Classical Heisenberg spins on the two-sublattice bcc lattice, with J₁, J₂, J₂′ and J₃

The infinite two-sublattice bcc lattice consists of the integer points (x, y, z) with all three coordinates even (type A) or all odd (type B), with metric R² = x² + y² + z². Each site has a classical unit vector S in three dimensions, and H = Σ J Sᵢ·Sⱼ, counting each pair once, with couplings labelled by symmetry class.

class | R² | example | pairs per site
1 | 3 | (0,0,0) to (1,1,1), A–B | 4
2 | 4 | (0,0,0) to (2,0,0), A–A | 3/2
2′ | 4 | (−1,1,1) to (1,1,1), B–B | 3/2
3 | 8 | (0,0,0) to (2,2,0), A–A | 3

Bound the ground-state energy per site, E₀, for (J₁, J₂, J₂′, J₃) = (−10, −4, 5, −5), (−4, 1, 2, 2), (20, 5, 2, −8) and (10, 7, 7, 6).

Decimal bounds are rounded outwards (lower ones down, upper ones up). Gaps come from the printed bounds.

The Luttinger–Tisza method relaxes |S| = 1 on every site to ⟨|S|²⟩ = 1 on average. The energy is then a quadratic form in Fourier modes, so E₀ ≥ min λ(k), where λ is the lowest eigenvalue of Λ = ½ Σ J e^(ik·r), summed over the separations r from one sublattice to another. Here k·r = ux + vy + wz, and the sublattices are those of (0,0,0) and (1,1,1). The nonzero upper entries are
Λ₁₁ = J₂(cos 2u + cos 2v + cos 2w) + 2J₃(cos 2u cos 2v + cos 2u cos 2w + cos 2v cos 2w)
Λ₁₂ = 4J₁ cos u cos v cos w
Λ₂₂ = J₂′(cos 2u + cos 2v + cos 2w)

Symmetric points of the zone, with some exact eigenvalues, are:
k₁ = (0°, 0°, 0°)
k₂ = (90°, 0°, 0°): J₂ − 2J₃, J₂′
k₃ = (90°, 90°, 0°): −J₂ − 2J₃, −J₂′
k₄ = (90°, 90°, 90°): −3J₂′, 6J₃ − 3J₂

For (−10, −4, 5, −5), in terms of each class's mean C = ⟨Sᵢ·Sⱼ⟩, the energy per site is E = −40C₁ − 6C₂ + (15/2)C₂′ − 15C₃ ≥ −137/2. A squared sum of the spins a, b, c, … of a cluster is never negative, and averaging it over the cluster's symmetry images constrains these means. Brackets give the classes of its pairs. Elaborate squares can do better than simple ones, but are listed only where they match the best bound from λ.
On the triangle a (0,0,0), b (−1,1,1), c (1,1,1) [ab, ac in class 1; bc in 2′], ⟨|2a − b − c|²⟩ = 6 − 8C₁ + 2C₂′, so L₁ = 3 − 4C₁ + C₂′ ≥ 0. So E + 107/2 = (15/2)L₁ + 10(1 − C₁) + 6(1 − C₂) + 15(1 − C₃) ≥ 0.
In floating point, λ = −62.6147, 5, −5, −18 at the symmetric points. The least found is −62.6147, at k₁. That is weaker than the bound so far. The eigenvector at (0°, 0°, 0°) would need |S|² = (1.58, 0.42) on the sublattices.
Lyons and Kaplan fix ⟨|S|²⟩ on each type of site, so a shift of Λ’s diagonal that sums to zero costs unit spins nothing. Adding 57/2 on A and −57/2 on B lifts the least λ to −107/2, at k₁.
Collinear spins at azimuth k·r + φ on the site at r (one φ for each sublattice), with k = (0°, 0°, 0°), φ = (0°, 0°), all at polar angle 90° (as whenever none is given), have C = (1, 1, 1, 1) and E = −107/2. So E₀ = −107/2. Relative to the size of the upper bound, the gaps were 28% (bonds) and 0 (squares).

For (−4, 1, 2, 2), E = −16C₁ + (3/2)C₂ + 3C₂′ + 6C₃ ≥ −53/2.
On the centred tetrahedron a (0,0,0), b (2,2,0), c (1,1,1), d (2,0,2), e (0,2,2) [ac, bc, cd, ce in 1; ab, ad, ae, bd, be, de in 3], ⟨|a + b − 2c + d + e|²⟩ = 8 − 16C₁ + 12C₃, so L₂ = 2 − 4C₁ + 3C₃ ≥ 0.
On a (1,1,−1), b (0,0,0), c (2,0,0), d (0,2,0), e (1,1,1) [ab, ac, ad, be, ce, de in 1; bc, bd in 2; ae in 2′; cd in 3], L₃ = ⟨|b + c + d − a − e|²⟩ = 5 − 12C₁ + 4C₂ + 2C₂′ + 2C₃ ≥ 0.
On the rhombus a (1,1,−1), b (0,0,0), c (2,2,0), d (1,1,1) [ab, ac, bd, cd in 1; ad in 2′; bc in 3], ⟨|b + c − a − d|²⟩ = 4 − 8C₁ + 2C₂′ + 2C₃, so L₄ = 2 − 4C₁ + C₂′ + C₃ ≥ 0.
On the sites of L₂, L₅ = ⟨|a + b − c + d + e|²⟩ = 5 − 8C₁ + 12C₃ ≥ 0. So E + 125/16 = (1/4)L₂ + (3/8)L₃ + (9/4)L₄ + (3/16)L₅ ≥ 0.
Here λ = −6.1208, −3, −5, −6 at the symmetric points. The least found is −6.6722, at k = (29°, 29°, 29°). A grid of N steps along each reciprocal period misses at most B(2π/N)²/8, where B sums bounds on Λ's second derivatives in those phases. With B = 39, the grids N = 8, 64, 8192 (refined only where needed, in interval arithmetic) have the least λ = −6.5835, −6.67105, −6.67219, and so prove E₀ ≥ −9.6, −6.719, −6.6722, in 4 s. The eigenvector there would need |S|² = (0.92, 1.08) on the sublattices.
Adding −9/13 on A and 9/13 on B lifts the least λ to −6.6430, at k = (30.4°, 30.4°, 30.4°). With B = 39, the grid N = 8192 has the least λ = −6.64298, and so proves E₀ ≥ −6.6430, in 5 s.
Coplanar spins with k = (30.4°, 30.4°, 30.4°), φ = (0°, 0°) have C = (0.64165, 0.48786, 0.48786, 0.23801) and E ≤ −6.6429. So −6.6430 ≤ E₀ ≤ −6.6429. The gaps were 299% (bonds), 18% (squares), 0.44% (Luttinger–Tisza) and 0.0015% (Lyons–Kaplan, all from the grid and rounding).

For (20, 5, 2, −8), E = 80C₁ + (15/2)C₂ + 3C₂′ − 24C₃ ≥ −229/2.
On the sites of L₁, ⟨|2a + b + c|²⟩ = 6 + 8C₁ + 2C₂′, so L₆ = 3 + 4C₁ + C₂′ ≥ 0.
On (0,0,0), (2,0,0), (1,1,1) [ac, bc in 1; ab in 2], ⟨|a + b + 2c|²⟩ = 6 + 8C₁ + 2C₂, so L₇ = 3 + 4C₁ + C₂ ≥ 0. So E + 187/2 = 3L₆ + (15/2)L₇ + 38(1 + C₁) + 24(1 − C₃) ≥ 0.
Here λ = −95.8423, 2, −2, −63 at the symmetric points. The least found is −95.8423, at k₁. That is weaker than the bound so far. The eigenvector at (0°, 0°, 0°) would need |S|² = (1.24, 0.76) on the sublattices.
Adding 39/2 on A and −39/2 on B lifts the least λ to −187/2, at k₁.
Collinear spins with k = (0°, 0°, 0°), φ = (0°, 180°) have C = (−1, 1, 1, 1) and E = −187/2. So E₀ = −187/2. The gaps were 22% (bonds) and 0 (squares).

For (10, 7, 7, 6), E = 40C₁ + (21/2)C₂ + (21/2)C₂′ + 18C₃ ≥ −79.
On the square a (0,0,0), b (2,0,0), c (0,2,0), d (2,2,0) [ab, ac, bd, cd in 2; ad, bc in 3], ⟨|a + b + c + d|²⟩ = 4 + 8C₂ + 4C₃, so L₈ = 1 + 2C₂ + C₃ ≥ 0.
On the regular tetrahedron a (0,0,0), b (2,2,0), c (2,0,2), d (0,2,2) [all pairs in class 3], ⟨|a + b + c + d|²⟩ = 4 + 12C₃, so L₉ = 1 + 3C₃ ≥ 0.
On the octahedron a (1,1,−1), b (0,0,0), c (2,0,0), d (0,2,0), e (2,2,0), f (1,1,1) [ab, ac, ad, ae, bf, cf, df, ef in 1; bc, bd, ce, de in 2; af in 2′; be, cd in 3], ⟨|2a + b + c + d + e + 2f|²⟩ = 12 + 32C₁ + 8C₂ + 8C₂′ + 4C₃, so L₁₀ = 3 + 8C₁ + 2C₂ + 2C₂′ + C₃ ≥ 0. So E + 20 = (1/4)L₈ + (17/4)L₉ + 5L₁₀ + (1/2)(1 + C₂′) ≥ 0.
Here λ = −4.8634, −5, −19, −21 at the symmetric points. The least found is −21, at k₄. That is weaker than the bound so far. The eigenvector at (90°, 90°, 90°) would need |S|² = (0, 2) on the sublattices.
Adding −1 on A and 1 on B lifts the least λ to −20, at k₃ and k₄.
Coplanar spins with k = (0°, −60°, 60°), φ = (0°, 180°) have C = (−1/4, 0, 0, −1/4) and E = −29/2. Coplanar spins with periods (2,0,2), (2,0,−2), (0,4,0), pointing along [1,0,0] at (0,0,0), (0,2,0); [−1,0,0] at (2,0,0), (2,2,0); [0,1,0] at (1,1,1), (3,3,1); [0,−1,0] at (3,1,1), (1,3,1), have C = (0, −1/3, −1, −1/3) and E = −20. So E₀ = −20. The gaps were 295% (bonds) and 0 (squares).